Rydberg blockade on a 26-site patch of the square lattice, at detuning Δ = −1

26 atoms sit on a square grid of spacing 1 (dots are empty):
  .  .  1  2  3  .
  .  4  5  6  7  .
  8  9 10 11 12 13
 14 15 16 17 18 19
  . 20 21 22 23  .
  . 24 25 26  .  .
A radius of 1.6 blockades 76 pairs. No such pair may be doubly excited. In units of half the Rabi frequency, H = −Σ σˣᵢ − Δk on the allowed configurations, where k counts excited atoms and Δ = −1. Bound the lowest energy E₀.

Bounds, including those on Hψ/ψ, ⟨k⟩ and the cliques' levels, are rounded outwards (lower ones down, upper ones up). Widths come from the printed bounds.

Keeping the blockade only inside the cliques {1,4,5}, {2,3,6,7}, {8,9,14,15}, {10,11,16,17}, {12,13,18,19}, {20,21,24,25}, {22,23,26} enlarges the space, which can only lower the energy. Each clique is then a superatom whose drive grows as √size, with lowest level −(−1 + √(1 + 4×4))/2 > −1.562 and −(−1 + √(1 + 4×3))/2 > −1.303, so E₀ ≥ −5×1.562 − 2×1.303 = −10.416.

Off-diagonal elements are ≤ 0, so E₀ ≥ min Hψ/ψ for any ψ > 0 (Barta). The N(k) configurations with k excitations leave at most F(k) atoms free to be excited. Take ψ = 0.41ᵏ. Then Hψ/ψ (last column) is lowest for an excited set that leaves the most free:
k | N | such a set | its free atoms | F | −k/0.41 + k − 0.41F ≥
0 | 1 | {} | {1…26} | 26 | −10.66
1 | 26 | {3} | {1,4,5,8…26} | 22 | −10.46
2 | 249 | {1,3} | {8…26} | 19 | −10.67
3 | 1116 | {1,3,8} | {10,11,12,13,16…26} | 15 | −10.47
4 | 2466 | {1,3,24,26} | {8…19} | 12 | −10.68
5 | 2630 | {1,3,8,24,26} | {10,11,12,13,16,17,18,19} | 8 | −10.48
6 | 1259 | {1,3,8,10,12,23} | {20,21,24,25} | 4 | −10.28
7 | 214 | {1,3,8,10,12,20,22} | {} | 0 | −10.08
So this ψ gives E₀ ≥ −10.68. From above, ψ = 0.35ᵏ weights the rows by N×0.1225ᵏ, mostly k = 0 (9.4%), k = 1 (30.0%), k = 2 (35.2%), k = 3 (19.3%) and k = 4 (5.2%). The unrounded weights give ⟨k⟩ ≥ 1.831, so E₀ ≤ −(−1 + 2/0.35)⟨k⟩ ≤ −8.63.

Now let ψ be any function of k. Barta gives E₀ ≥ −10.57 if every ratio r(k) = ψ(k+1)/ψ(k) has F(k)r(k) ≤ 10.57 + k − k/r(k−1). Rounding each down:
  r(0) = 10.57/26 → 0.406
  r(1) = (10.57 + 1 − 1/0.406)/22 → 0.413
  r(2) = (10.57 + 2 − 2/0.413)/19 → 0.406
  r(3) = (10.57 + 3 − 3/0.406)/15 → 0.412
  r(4) = (10.57 + 4 − 4/0.412)/12 → 0.405
  r(5) = (10.57 + 5 − 5/0.405)/8 → 0.403
  r(6) = (10.57 + 6 − 6/0.403)/4 → 0.42
and finally 10.57 + 7 − 7/0.42 ≈ 0.90 ≥ 0. This is a tridiagonal eigenproblem with squared off-diagonals (k+1)F(k) = 26, 44, 57, 60, 60, 48, 28. Rayleigh's upper bound replaces F(k) by its mean (k+1)N(k+1)/N(k), giving 26, 2²×249/26 ≈ 38.3, 3²×1116/249 ≈ 40.3, 4²×2466/1116 ≈ 35.4, 5²×2630/2466 ≈ 26.7, 6²×1259/2630 ≈ 17.2, 7²×214/1259 ≈ 8.33.

Or each excited atom brings its own factor:
atoms | neighbours | factor | true occupation ≈
3, 24 | 3: {2,6,7} | 0.45 | 0.15
1, 26 | 1: {2,4,5,6} | 0.48 | 0.12
8, 19 | 8: {4,9,14,15} | 0.41 | 0.10
13, 14 | 13: {7,12,18,19} | 0.41 | 0.11
2, 25 | 2: {1,3,5,6,7} | 0.35 | 0.07
4, 23 | 4: {1,5,8,9,10} | 0.48 | 0.08
7, 20 | 7: {2,3,6,11,12,13} | 0.41 | 0.06
5, 22 | 5: {1,2,4,6,9,10,11} | 0.37 | 0.05
9, 18 | 9: {4,5,8,10,14,15,16} | 0.33 | 0.05
12, 15 | 12: {6,7,11,13,17,18,19} | 0.38 | 0.05
6, 21 | 6: {1,2,3,5,7,10,11,12} | 0.33 | 0.04
10, 17 | 10: {4,5,6,9,11,15,16,17} | 0.35 | 0.06
11, 16 | 11: {5,6,7,10,12,16,17,18} | 0.42 | 0.06
Of the 7961 configurations, none is worse than the first of these three:
  {1,7,8,10,19,20,22} excited, none free: 7 − 1/0.48 − 4/0.41 − 1/0.35 − 1/0.37 ≥ −10.400
  {1,3,8,10,12,20,22} excited, none free: 7 − 1/0.48 − 1/0.45 − 2/0.41 − 1/0.35 − 1/0.38 − 1/0.37 ≥ −10.376
  {1,7,8,10,18,20,26} excited, none free: 7 − 2/0.48 − 3/0.41 − 1/0.35 − 1/0.33 ≥ −10.372
So E₀ ≥ −10.400, against −10.68 with one factor.

Barta's and Rayleigh's bounds, each optimized separately, with parameters counted after symmetry and widths relative to the 8.7674 that driving provably gains:
  ψ(k), from the two tridiagonal eigenvalues (7 parameters): [−10.5611, −8.6448], 22%
  a factor per excited atom (13 parameters): [−10.3362, −8.7471], 18%
  × a function of k (19 parameters, 0.2 s): [−9.4857, −8.7518], 8.4%
  × a factor per free atom (31 parameters, 0.3 s): [−8.8813, −8.7667], 1.3%
  × pair factors at distance 2 in the blockade graph (79 parameters, 3 s): [−8.8185, −8.7670], 0.59%
  eigenvector (all 7961 configurations): [−8.7675, −8.7674]

Eigenvectors also give E₀ ≥ −8.2953 at Δ = −1.25 and −9.2827 at −0.75. By concavity in Δ, the ground state's ⟨k⟩ lies between 4(8.7674 − 8.2953) = 1.8884 and 4(9.2827 − 8.7674) = 2.0612.